Seven quantum particles joined as a network of 11 bonds: bounds from springs

Seven distinguishable particles of mass 1 move in the three-dimensional continuum at zero total momentum. They are bonded along 12, 16, 23, 26, 27, 34, 35, 37, 45, 56, 67, and H = Σpᵢ²/2mᵢ + Σ_bonds v(r), with ħ = 1. Bound the ground-state energy E for v = √r and v = r.

Bounds are rounded outwards (lower ones down, upper ones up), and the constants in their formulas in the safe direction. Percentages come from the printed numbers.

If the kinetic energy is at least Σap², with each p conjugate to its bond, then E is at least the sum of the lowest levels e(a) of ap² + v. The naive split divides each particle's 1/2m equally among its bonds. Any springs kr²/2 on the bonds give a split that wastes nothing: if their ground state has ⟨r²⟩ = (3/2)D on a bond, then a = kD²/2 and p = Σₗ⟨rₗ·r⟩pₗ/⟨r²⟩ (optimized Hall–Post). In the tables D, a and e are rounded down in turn, and sums count each bond of a row. For k = 1 the normal modes' z = ω² solve z⁶ − 22z⁵ + 194z⁴ − 872z³ + 2088z² − 2492z + 1134 = 0, and are 1.16, 2.33, 3.32, 4.36, 4.90, 5.93, so Σω = ΣD ≈ 11.16.
bonds | naive a | D | a
12 | 1/4 + 1/8 = 3/8 | 1.068955 | 0.571332
16 | 1/4 + 1/8 = 3/8 | 1.068312 | 0.570645
23 | 1/8 + 1/8 = 1/4 | 0.964385 | 0.465019
26 | 1/8 + 1/8 = 1/4 | 0.910178 | 0.414211
27 | 1/8 + 1/6 = 7/24 | 0.964218 | 0.464858
34 | 1/8 + 1/4 = 3/8 | 1.077370 | 0.580363
35 | 1/8 + 1/6 = 7/24 | 0.979223 | 0.479438
37 | 1/8 + 1/6 = 7/24 | 0.998624 | 0.498624
45 | 1/4 + 1/6 = 5/12 | 1.101024 | 0.606126
56 | 1/6 + 1/8 = 7/24 | 1.045936 | 0.546991
67 | 1/8 + 1/6 = 7/24 | 0.983314 | 0.483453

For v = √r, scaling gives e(a) ≥ 1.83339 a^(1/5). The best springs obey k ∝ 1/D^(3/4), solved by iteration (0.05 s) and rounded.
bond | naive e | e at k = 1 | tuned k | D | a | e
12 | 1.506 | 1.63920 | 0.86 | 1.13905 | 0.55789 | 1.63141
16 | 1.506 | 1.63880 | 0.86 | 1.14042 | 0.55923 | 1.63219
23 | 1.389 | 1.57307 | 0.96 | 0.99296 | 0.47326 | 1.57860
26 | 1.389 | 1.53708 | 1 | 0.93539 | 0.43747 | 1.55397
27 | 1.432 | 1.57296 | 0.96 | 0.98869 | 0.46920 | 1.57589
34 | 1.506 | 1.64435 | 0.85 | 1.16086 | 0.57272 | 1.63999
35 | 1.432 | 1.58271 | 0.93 | 1.02993 | 0.49325 | 1.59172
37 | 1.432 | 1.59517 | 0.93 | 1.03350 | 0.49667 | 1.59392
45 | 1.538 | 1.65869 | 0.83 | 1.19456 | 0.59219 | 1.65099
56 | 1.432 | 1.62499 | 0.88 | 1.10454 | 0.53680 | 1.61889
67 | 1.432 | 1.58535 | 0.94 | 1.01525 | 0.48444 | 1.58599
Summing over bonds gives E ≥ 15.994 (naive), 17.65237 (k = 1) and 17.65356 (tuned k). Parabolas α + 0.22 kr²/2 that touch v lie above it, so envelope theory gives Σα + (3/2)Σω ≤ 11.206 + 15.933 × √0.22, and E ≤ 18.680. A Gaussian with variances sD has ⟨H⟩ ≤ 3.9832/s + 13.780 s^(1/4), so E ≤ 17.733 at s = 1.12. Write it as exp(−ρ²/4s). Any function of this hyperradius ρ sees at most −0.88516∇² + 6.7608 √ρ in 18 dimensions, the operator that reproduces those terms, so E ≤ 17.717.
Thus 17.65356 ≤ E ≤ 17.717. Relative to the best upper bound, the three splits fall short by 9.7%, 0.36% and 0.36%, and the envelope misses by 5.4%. Tuning the springs closes 2% of the gap left at k = 1.

For v = r, scaling gives e(a) ≥ 2.3381 a^(1/3). The best springs obey k ∝ 1/√D, solved by iteration (0.06 s) and rounded.
bond | naive e | e at k = 1 | tuned k | D | a | e
12 | 1.686 | 1.94010 | 0.91 | 1.112470 | 0.563103 | 1.93074
16 | 1.686 | 1.93933 | 0.91 | 1.112791 | 0.563428 | 1.93111
23 | 1.472 | 1.81142 | 0.97 | 0.983631 | 0.469252 | 1.81690
26 | 1.472 | 1.74289 | 1 | 0.926288 | 0.429004 | 1.76339
27 | 1.550 | 1.81121 | 0.97 | 0.981417 | 0.467141 | 1.81417
34 | 1.686 | 1.95027 | 0.91 | 1.126273 | 0.577163 | 1.94668
35 | 1.550 | 1.82995 | 0.96 | 1.009052 | 0.488729 | 1.84170
37 | 1.550 | 1.85404 | 0.95 | 1.022246 | 0.496368 | 1.85124
45 | 1.746 | 1.97871 | 0.89 | 1.157248 | 0.595954 | 1.96758
56 | 1.550 | 1.91215 | 0.93 | 1.079973 | 0.542348 | 1.90672
67 | 1.550 | 1.83504 | 0.96 | 1.004143 | 0.483985 | 1.83572
Summing over bonds gives E ≥ 17.498 (naive), 20.60511 (k = 1) and 20.60595 (tuned k). Parabolas α + 0.804 kr²/2 that touch v lie above it, so envelope theory gives Σα + (3/2)Σω ≤ 7.273 + 16.231 × √0.804, and E ≤ 21.827. A Gaussian with variances sD has ⟨H⟩ ≤ 4.0577/s + 17.950 √s, so E ≤ 20.666 at s = 0.589. Functions of its hyperradius see at most −0.90172∇² + 4.2900 ρ in 18 dimensions, so E ≤ 20.653.
Thus 20.60595 ≤ E ≤ 20.653. Relative to the best upper bound, the three splits fall short by 15%, 0.23% and 0.23%, and the envelope misses by 5.7%. Tuning the springs closes 2% of the gap left at k = 1.